The lowest P° level of four bosons on a centre of charge 7, from its neighbours in Z

Four identical spinless bosons of unit mass and charge −1 move around a fixed charge Z = 7. In the continuum and in atomic units, H = Σᵢ(pᵢ²/2 − 7/rᵢ) + Σᵢ<ⱼ 1/rᵢⱼ. The sector P° has L = 1 and odd parity, with multiplets at E₁ ≤ E₂ ≤ …. Separate calculations give lower bounds on E₁ for two other values of the attracting charge Z, and for each a trial state with kinetic energy at most T, ⟨Σ1/rᵢ⟩ at least A and repulsion at most B:
Z | E₁ ≥ | T | A | B
6 | −44.6523 | 44.6518 | 16.8577 | 11.8433
10 | −138.0623 | 138.0615 | 29.8493 | 22.3704
What do these prove about E₁ at Z = 7, with no new integrals?

Bounds are rounded outwards (lower ones down, upper ones up), with square roots rounded up and E₁/Z² down. Gaps come from the printed bounds.

E₁ is a minimum over states, so each row gives an upper bound T − 7A + B. Shrinking all lengths by s makes that s²T − s(7A − B), whose least value is −(7A − B)²/(4T).
From Z = 6: 7A − B = 106.1606, so E₁ ≤ −61.5088 as it stands, and E₁ ≤ −63.0997 at s ≈ 1.1888.
From Z = 10: 7A − B = 186.5747, so E₁ ≤ −48.5132 as it stands, and E₁ ≤ −63.0337 at s ≈ 0.6757.

Without repulsion the sector begins with 1s³2p at −79.625, so E₁ ≥ −(13/8)Z² ≥ −79.625. Gaps below are measured from −63.0997, relative to the 16.5253 between these two.

1. In lengths 1/Z, H/Z² has a unit attracting charge and a positive repulsion of strength 1/Z. So E₁/Z² can only rise as Z falls, and E₁ ≥ (7/10)² × (−138.0623) ≥ −67.6506, a gap of 28%.
2. A minimum of linear functions of Z is concave, and lies above its chords. As 7 = (3/4)·6 + (1/4)·10, E₁ ≥ (3/4)(−44.6523) + (1/4)(−138.0623) ≥ −68.0048, a gap of 30%. Even −(13/8)Z² alone would lose (13/8) × 1 × 3 = 4.88 to this chord, against the 4.91 lost here.
3. Likewise E₁/Z² is concave in 1/Z. As 1/7 = (9/14)/6 + (5/14)/10, E₁ ≥ 49[(9/14)(−1.2403417) + (5/14)(−1.3806230)] ≥ −63.2317, a gap of 0.80%.
4. By the dilation above, √(−E₁) is a maximum of the linear functions (ZA − B)/(2√T), so it's convex in Z. Then √(−E₁) ≤ (3/4) × 6.682238 + (1/4) × 11.749992, and E₁ ≥ −63.1895, a gap of 0.54%.
5. Its slope never exceeds the limit √(13/8), so Z = 6 alone gives √(−E₁) ≤ 6.682238 + 1 × 1.274755, and E₁ ≥ −63.3138, a gap of 1.3%.

Thus −63.1895 ≤ E₁ ≤ −63.0997, by step 4. Uncertified, an interpolation of separate variational energies at Z = 4, 6, 10 and 18 gives E₁ ≈ −63.1325, and step 4 with those energies as inputs gives −63.1887. So of the gap of 0.0898, about 0.0328 is in the borrowed trial state, 0.0562 in the chord and 0.0008 in the given lower bounds.